The equation of state of the two-orbital Kanamori model on the two-leg ladder with flux π

Spin-½ electrons move on an infinite one-dimensional lattice with sites A and B in each cell. Each site i also has a second orbital, labelled i′. Each cell's bonds, with the far end's cell offset in brackets, are of two types:
  α: A–A(1), with t = 1, t′ = 0.2; B–B(1), with t = −1, t′ = −0.2
  β (rungs): A–B, with t = 0.5, t′ = 0.1
Each site has three bonds.

  H = Σ_bonds [−t T_ij − t′ T_i′j′] + Σ_sites [U d_i + U₂ d_i′ + U′ n_i n_i′ − J_H(2 S_i·S_i′ + (1/2) n_i n_i′ − P_ii′)],

with T_ij = Σ_σ (c†_iσ c_jσ + h.c.), n_i = n_i↑ + n_i↓, d_i = n_i↑ n_i↓, S_i the spin at i and P_ij = c†_i↑ c†_i↓ c_j↓ c_j↑ + h.c. Here U = 6, U₂ = 6, U′ = 4.8 and J_H = 0.6. Let e(n) be the ground-state energy per site at n electrons per site. What do bounds on it prove about the chemical potential, the charge gap at n = 3 and phase separation?

Bounds are rounded outwards (lower ones down, upper ones up), and the lines' intercepts down; a tiny safety margin can shift even round values. Percentages come from the printed numbers.

Lower bounds come from Anderson's argument. In a symmetry-averaged state equivalent terms have equal means, so one cell of H − μ Σ (n_i + n_i′) has the same mean as any cluster operator h with the same total coefficient for each type of term. That mean is at least the lowest level of h over all particle numbers, or the sum of these if several clusters share h. All sites are equivalent. Symmetries may change signs of c, so within a type a hopping on a bond of opposite t counts with a minus sign. The coefficients are optimized on the sites A0 A1 (I) and A0 B0 (II), and then on A0 A1 B1 A2, there with T_ij and S_i·S_j allowed on further pairs, in 11 s a point. Sites are named by position, so B1 is site B of cell 1. Upper bounds are from matrix-product states of bond dimension up to 56. The gap between the two is given relative to the energy that the upper bound gains over uncorrelated sites, filled at random so as to minimize just the on-site terms.

At n = 3, with sites numbered from 1 as listed, the coefficients on two sites, at μ = 12.02, round to
  h on I = −2 T_12 − 0.4 T_1′2′ + 0.88(P_11′ + P_22′)/2 − 1.59(S_1·S_1′ + S_2·S_2′)/2 + 9.59(d_1 + d_2)/2 + 8.44(d_1′ + d_2′)/2 + 5.71(n_1 n_1′ + n_2 n_2′)/2 − 16.73(n_1 + n_2)/2 − 15.57(n_1′ + n_2′)/2.
  h on II = −0.5 T_12 − 0.1 T_1′2′ + 0.32(P_11′ + P_22′)/2 − 0.81(S_1·S_1′ + S_2·S_2′)/2 + 2.41(d_1 + d_2)/2 + 3.56(d_1′ + d_2′)/2 + 3.29(n_1 n_1′ + n_2 n_2′)/2 − 7.31(n_1 + n_2)/2 − 8.47(n_1′ + n_2′)/2.
With 0, 1, 2, … electrons the lowest levels are about 0.00, −10.37, −19.00, −24.62, −29.14, −30.263, −30.284, −27.87, −23.73 on I; 0.00, −4.34, −8.49, −11.10, −13.50, −14.39, −14.678, −13.77, −12.43 on II. The proved minima give e ≥ [−30.2836 − 14.6777 + 12.02 × 6]/2 ≥ 13.579.

The table's other lower bounds, including all those on 4 sites, come from separate certificates that are not shown. Unless stated otherwise, what follows uses the better lower bound in each row. Each certificate holds at every density, as a line of slope μ below e(n).
n | lower bound, 2 sites | lower bound, 4 sites | upper bound | uncorrelated sites | gap | the better bound's line
1/4 | −0.626 | −0.626 | −0.471 | 0 | 33% | −0.001 − 2.5n
1/2 | −1.251 | −1.042 | −0.757 | 0 | 38% | −0.825 − 0.435n
1 | −1.421 | −0.607 | −0.462 | 0 | 31% | −3.193 + 2.586n
3/2 | 0.288 | 1.098 | 1.397 | 2.100 | 43% | −5.192 + 4.193n
2 | 2.883 | 3.706 | 3.809 | 4.200 | 26% | −11.294 + 7.5n
5/2 | 7.788 | 8.598 | 8.897 | 9.600 | 43% | −18.422 + 10.808n
3 | 13.579 | 14.393 | 14.538 | 15.000 | 31% | −22.849 + 12.414n
13/4 | 17.414 | 17.774 | 18.011 | 18.750 | 32% | −28.074 + 14.107n
7/2 | 21.249 | 21.458 | 21.742 | 22.500 | 37% | −34.556 + 16.004n
Exactly, e(0) = 0 and e(4) = 30.

Since e is convex, its slopes on either side of n lie between those of any chords to a lower and a higher density. The best chords give:
  n = 1/4: μ ≥ (−0.626 − 0)/0.25 ≥ −2.51 and μ ≤ (−0.757 + 0.626)/0.25 ≤ −0.52
  n = 1/2: μ ≥ (−1.042 − 0)/0.5 ≥ −2.09 and μ ≤ (−0.462 + 1.042)/0.5 ≤ 1.16
  n = 1: μ ≥ (−0.607 + 0.757)/0.5 ≥ 0.30 and μ ≤ (1.397 + 0.607)/0.5 ≤ 4.01
  n = 3/2: μ ≥ (1.098 + 0.462)/0.5 ≥ 3.12 and μ ≤ (3.809 − 1.098)/0.5 ≤ 5.43
  n = 2: μ ≥ (3.706 − 1.397)/0.5 ≥ 4.61 and μ ≤ (8.897 − 3.706)/0.5 ≤ 10.39
  n = 5/2: μ ≥ (8.598 − 3.809)/0.5 ≥ 9.57 and μ ≤ (14.538 − 8.598)/0.5 ≤ 11.88
  n = 3: μ ≥ (14.393 − 8.897)/0.5 ≥ 10.99 and μ ≤ (18.011 − 14.393)/0.25 ≤ 14.48
  n = 13/4: μ ≥ (17.774 − 14.538)/0.25 ≥ 12.94 and μ ≤ (21.742 − 17.774)/0.25 ≤ 15.88
  n = 7/2: μ ≥ (21.458 − 14.538)/0.5 ≥ 13.84 and μ ≤ (30 − 21.458)/0.5 ≤ 17.09
The charge gap at n = 3, the jump of the slope, is at most 14.48 − 10.99 = 3.49. Chords cannot show that it is positive.

If two densities coexist, e is linear between them. That rules out these pairs, and any that enclose them:
  1/4 and 1: mixed with weights 2/3 and 1/3, they have energy at least −0.620, but e(1/2) ≤ −0.757;
  1/2 and 3/2: mixed with weights 1/2 and 1/2, they have energy at least 0.028, but e(1) ≤ −0.462;
  1 and 2: mixed with weights 1/2 and 1/2, they have energy at least 1.549, but e(3/2) ≤ 1.397;
  3/2 and 5/2: mixed with weights 1/2 and 1/2, they have energy at least 4.848, but e(2) ≤ 3.809;
  2 and 3: mixed with weights 1/2 and 1/2, they have energy at least 9.049, but e(5/2) ≤ 8.897;
  5/2 and 13/4: mixed with weights 1/3 and 2/3, they have energy at least 14.715, but e(3) ≤ 14.538;
  13/4 and 4: mixed with weights 2/3 and 1/3, they have energy at least 21.849, but e(7/2) ≤ 21.742.

At a given μ the density minimizes e − μn. A line a + sn and a trial value Φ of e − μn then require a + (s − μ)n ≤ Φ.
  At μ = 1 the state with n = 1 reaches −1.462, so n ≥ (−1.462 + 0.825)/(−0.435 − 1) ≥ 0.44 and n ≤ (−1.462 + 3.193)/(2.586 − 1) ≤ 1.10.
  At μ = 5 the state with n = 2 reaches −6.191, so n ≥ (−6.191 + 3.193)/(2.586 − 5) ≥ 1.24 and n ≤ (−6.191 + 11.294)/(7.5 − 5) ≤ 2.05.
  At μ = 8.5 the state with n = 2 reaches −13.191, so n ≥ (−13.191 + 11.294)/(7.5 − 8.5) ≥ 1.89 and n ≤ (−13.191 + 18.422)/(10.808 − 8.5) ≤ 2.27.
  At μ = 12.5 the state with n = 3 reaches −22.962, so n ≥ (−22.962 + 18.422)/(10.808 − 12.5) ≥ 2.68 and n ≤ (−22.962 + 28.074)/(14.107 − 12.5) ≤ 3.19.